The best shape of cluster for the two-orbital Kanamori model on the triangular lattice at n = 1

Spin-½ electrons move on an infinite two-dimensional lattice. Each site i also has a second orbital, labelled i′. The bond vectors, in the lattice basis, are (1,0), (0,1), (1,1). Each site has six bonds.

  H = Σ_bonds [−t T_ij − t′ T_i′j′] + Σ_sites [U d_i + U₂ d_i′ + U′ n_i n_i′ − J_H(2 S_i·S_i′ + (1/2) n_i n_i′ − P_ii′)],

with T_ij = Σ_σ (c†_iσ c_jσ + h.c.), n_i = n_i↑ + n_i↓, d_i = n_i↑ n_i↓, S_i the spin at i and P_ij = c†_i↑ c†_i↓ c_j↓ c_j↑ + h.c. Here t = 1, t′ = 0.5, U = 6, U₂ = 6, U′ = 3 and J_H = 1.5. There is n = 1 electron per site, and e is the ground-state energy per site.

Which of these clusters of four sites gives the highest lower bound on e? Sites are named by position, so 10 is the site at (1,0).
  (a) 00 01 10 12
  (b) 01 10 11 22
  (c) 00 01 02 11
  (d) 00 01 10 11

Bounds are rounded outwards (lower ones down, upper ones up), and a tiny safety margin can shift even round values. Gaps come from the printed numbers.

Averaging a ground state over the lattice's symmetries keeps its energy and gives equivalent terms equal means. So if a cluster operator h has the same total coefficient, for each type of term, as one cell of H − μ Σ (n_i + n_i′), then e − μ = ⟨h⟩, which is at least the lowest level λ of h over all sectors of particle number and Sᶻ. Each bound has its own best μ, and a cluster's means refer to a mixture of the lowest states of h with the right density. A cell has three bonds, so with the sites numbered as listed, equal weights are:
cluster | bonds | shape | weight of a bond | of a site
(a) | 12 13 24 | path | 1 | 1/4
(b) | 13 23 34 | star | 1 | 1/4
(c) | 12 14 23 24 | triangle, one dangling site | 3/4 | 1/4
(d) | 12 13 14 24 34 | two triangles | 3/5 | 1/4

Upper bounds come from trial states. Uncorrelated sites, filled at random so as to minimize just the on-site terms, have energy 0. A Hartree–Fock state in a quadrupled cell (local spins up to 0.18 per orbital, hardly any net spin) gives e ≤ −1.5055. Separate strips holding 11/15 of the bonds, in matrix-product states of bond dimension 50, give e ≤ −1.2368. A gap is the distance from a lower bound to −1.5055, relative to the energy 1.5055 gained over the uncorrelated sites.

Each bound is at its best μ. N lists the particle numbers in one optimal mixture, with uncertified probabilities.
cluster | equal weights | optimized weights | gap | N | seconds
(a) | −3.7382 | −3.5607 | 137% | 4 | 8
(b) | −3.9131 | −3.5010 | 133% | 4 | 11
(c) | −3.7225 | −3.5009 | 133% | 4 | 13
(d) | −3.5668 | −3.5006 | 133% | 4 | 5

Cluster (d) is best either way. Reweighting helps (b) most, by 0.4121.

The weights of (a), at μ = −0.89, round to
  h = −1.33 T_12 − 1.67(T_13 + T_24)/2 − 0.73 T_1′2′ − 0.77(T_1′3′ + T_2′4′)/2 + 1.13(P_11′ + P_22′)/2 + 0.37(P_33′ + P_44′)/2 − 2.86(S_1·S_1′ + S_2·S_2′)/2 − 0.14(S_3·S_3′ + S_4·S_4′)/2 + 4.94(d_1 + d_2)/2 + 1.06(d_3 + d_4)/2 + 4.62(d_1′ + d_2′)/2 + 1.38(d_3′ + d_4′)/2 + 2.26(n_1 n_1′ + n_2 n_2′)/2 − 0.01(n_3 n_3′ + n_4 n_4′)/2 + 0.55(n_1 + n_2)/2 + 0.34(n_3 + n_4)/2 + 0.39(n_1′ + n_2′)/2 + 0.5(n_3′ + n_4′)/2.
With 0, 1, 2, … electrons the lowest levels are about 0.00, −1.48, −2.43, −2.660, −2.671, −2.653, −2.44, −2.11, −1.47, −0.31, 0.97, 2.45, 4.16, 7.99, 12.55, 18.10, 24.56. The proved minimum gives e ≥ −2.6713 − 0.89 = −3.5613. A separate certificate, not shown, has less rounded coefficients, and its own minimum over all particle numbers gives −3.5607.

For (d), at μ = 0, h is the sum over rows of the coefficient times the average of the operators.
operators | equal share | mean at equal shares (uncertified) | optimized coefficient, rounded
T_ij, total −3:
  T_12, T_13, T_24, T_34 | 4/5 | 0.95 | −2.03
  T_14 | 1/5 | 1.12 | −0.97
T_i′j′, total −1.5:
  T_1′2′, T_1′3′, T_2′4′, T_3′4′ | 4/5 | 0.93 | −0.99
  T_1′4′ | 1/5 | 0.99 | −0.51
d_i, total 6:
  d_1, d_4 | 1/2 | 0.06 | 4.35
  d_2, d_3 | 1/2 | 0.02 | 1.65
d_i′, total 6:
  d_1′, d_4′ | 1/2 | 0.03 | 4.33
  d_2′, d_3′ | 1/2 | 0.02 | 1.67
n_i n_i′, total 2.25:
  n_1 n_1′, n_4 n_4′ | 1/2 | 0.27 | 1.66
  n_2 n_2′, n_3 n_3′ | 1/2 | 0.16 | 0.59
S_i·S_i′, total −3:
  S_1·S_1′, S_4·S_4′ | 1/2 | 0.02 | −2.17
  S_2·S_2′, S_3·S_3′ | 1/2 | 0.01 | −0.83
P_ii′, total 1.5:
  P_11′, P_44′ | 1/2 | −0.01 | 1.09
  P_22′, P_33′ | 1/2 | −0.01 | 0.41
n_i, total 0:
  n_1, n_4 | 1/2 | 0.58 | 0.45
  n_2, n_3 | 1/2 | 0.42 | −0.45
n_i′, total 0:
  n_1′, n_4′ | 1/2 | 0.54 | 0.03
  n_2′, n_3′ | 1/2 | 0.46 | −0.03
The levels are about 0.00, −1.53, −2.73, −3.24, −3.501, −3.42, −3.09, −2.40, −1.52, −0.16, 1.31, 3.07, 4.98, 8.07, 11.69, 15.97, 21.00. The proved minimum gives e ≥ −3.5006. Equal weights let ⟨T_14⟩ exceed ⟨T_12⟩ by 0.17, and the optimum brings both to about 0.96.

The gap 1.9951 of (d) splits among the terms of H by the difference of their uncertified means:
term | coefficient per site | mean in the bound | in the best trial state | part of the gap
T_ij | −3 | 0.963 | 0.597 | 1.098
T_i′j′ | −1.5 | 0.925 | 0.489 | 0.654
d_i | 6 | 0.037 | 0.059 | 0.132
n_i n_i′ | 2.25 | 0.212 | 0.249 | 0.083
Three smaller terms, not listed, make up 0.028.

Two shapes can share H, each adding its own λ. Pairing (d) with (c) gains nothing at this precision. No other pair was tried.

Result: −3.5006 ≤ e ≤ −1.5055, a gap of 133%. The lower bound comes from cluster (d), as worked above.

With U, U₂, U′ and J_H set to zero, the optimized bounds become (a) −4.5405, (b) −4.5001, (c) −4.5001 and (d) −4.5001, so now (b), (c) and (d) tie for best.